Sums of squares for a spin-½ chain with XXX, XXZ and XYY terms

Each site n ∈ ℤ has a spin ½, with Pauli matrices Xₙ, Yₙ, Zₙ, and

H = Σₙ [XₙXₙ₊₁Xₙ₊₂ − 0.25 XₙXₙ₊₁Zₙ₊₂ + 0.25 XₙYₙ₊₁Yₙ₊₂].

Bound the ground-state energy per site, e, by writing H as a constant plus squares.

Bounds are rounded outwards (lower ones down, upper ones up), but values after ≈ are rounded to the nearest. Gaps come from the printed numbers, unless stated otherwise.

Term by term, e ≥ −1.5. Anticommuting terms do better, with a term shared among its translates where that helps: (−0.125X₁X₂Z₃ + X₂X₃X₄ − 0.125X₂X₃Z₄ + 0.25X₃Y₄Y₅)² = 1.09375, so e ≥ −√1.09375 ≥ −1.046.

A square A†A has a nonnegative mean, and a Pauli string's lies in [−1, 1]. Write ≃ for equality once summed over translates.
A = 8 − X₁X₂Z₃ + 8X₂X₃X₄ − X₂X₃Z₄ + 2X₃Y₄Y₅ has A†A = 134 − 16X₁X₂Z₃ + 128X₂X₃X₄ − 16X₂X₃Z₄ + 32X₃Y₄Y₅ ≃ 134 + 128X₁X₂X₃ − 32X₁X₂Z₃ + 32X₁Y₂Y₃.
The summand of H is then ≃ (1/128) A†A − 67/64, so e ≥ −67/64 ≈ −1.0469. That does no better than the anticommuting sets.

Matrix-product states of bond dimension χ give e ≤ −1.0262 (χ = 2) and −1.0265 (χ = 4 to 32). The best product state found has −1.0103, which puts the correlation energy at about 0.0162. Gaps to −1.0265 below are fractions of that.

A semidefinite program finds the best squares built from all strings, of limited length, in a window of sites, with leftover terms of H bounded by their size:

most factors | most sites spanned | window | strings | e ≥ | gap | time
1 | 1 | 4 | 13 | −1.5 | 29× | 0.01 s
1 | 1 | 12 | 37 | −1.5 | 29× | 0.01 s
2 | 2 | 4 | 40 | −1.052 | 157% | 0.02 s
2 | 2 | 10 | 112 | −1.044 | 108% | 0.3 s
2 | 3 | 6 | 100 | −1.041 | 90% | 0.2 s
3 | 3 | 4 | 112 | −1.042 | 96% | 0.1 s
3 | 3 | 6 | 208 | −1.041 | 90% | 2 s
2 | 3 | 10 | 184 | −1.0334 | 43% | 2 s

So −1.0334 ≤ e ≤ −1.0265. The lower bound comes from the row (2, 3, 10), by a separate certificate that is not printed. The row (2, 3, 6) falls from −1.041 to −1.042 when the squares may not use XₙZₙ₊₂ anywhere and −1.042 without Xₙ. Dropping XₙXₙ₊₁, XₙXₙ₊₂, XₙYₙ₊₁, XₙZₙ₊₁, XₙYₙ₊₂ or ZₙXₙ₊₁ alone widens its unrounded gap by under 5%. Other strings, which it uses no more than these, were not tested.

uncertified mean | best row's optimum | trial state
XₙXₙ₊₁Xₙ₊₂ | −0.965 | −0.973
XₙXₙ₊₁Zₙ₊₂ | 0.091 | 0.088
XₙYₙ₊₁Yₙ₊₂ | −0.182 | −0.125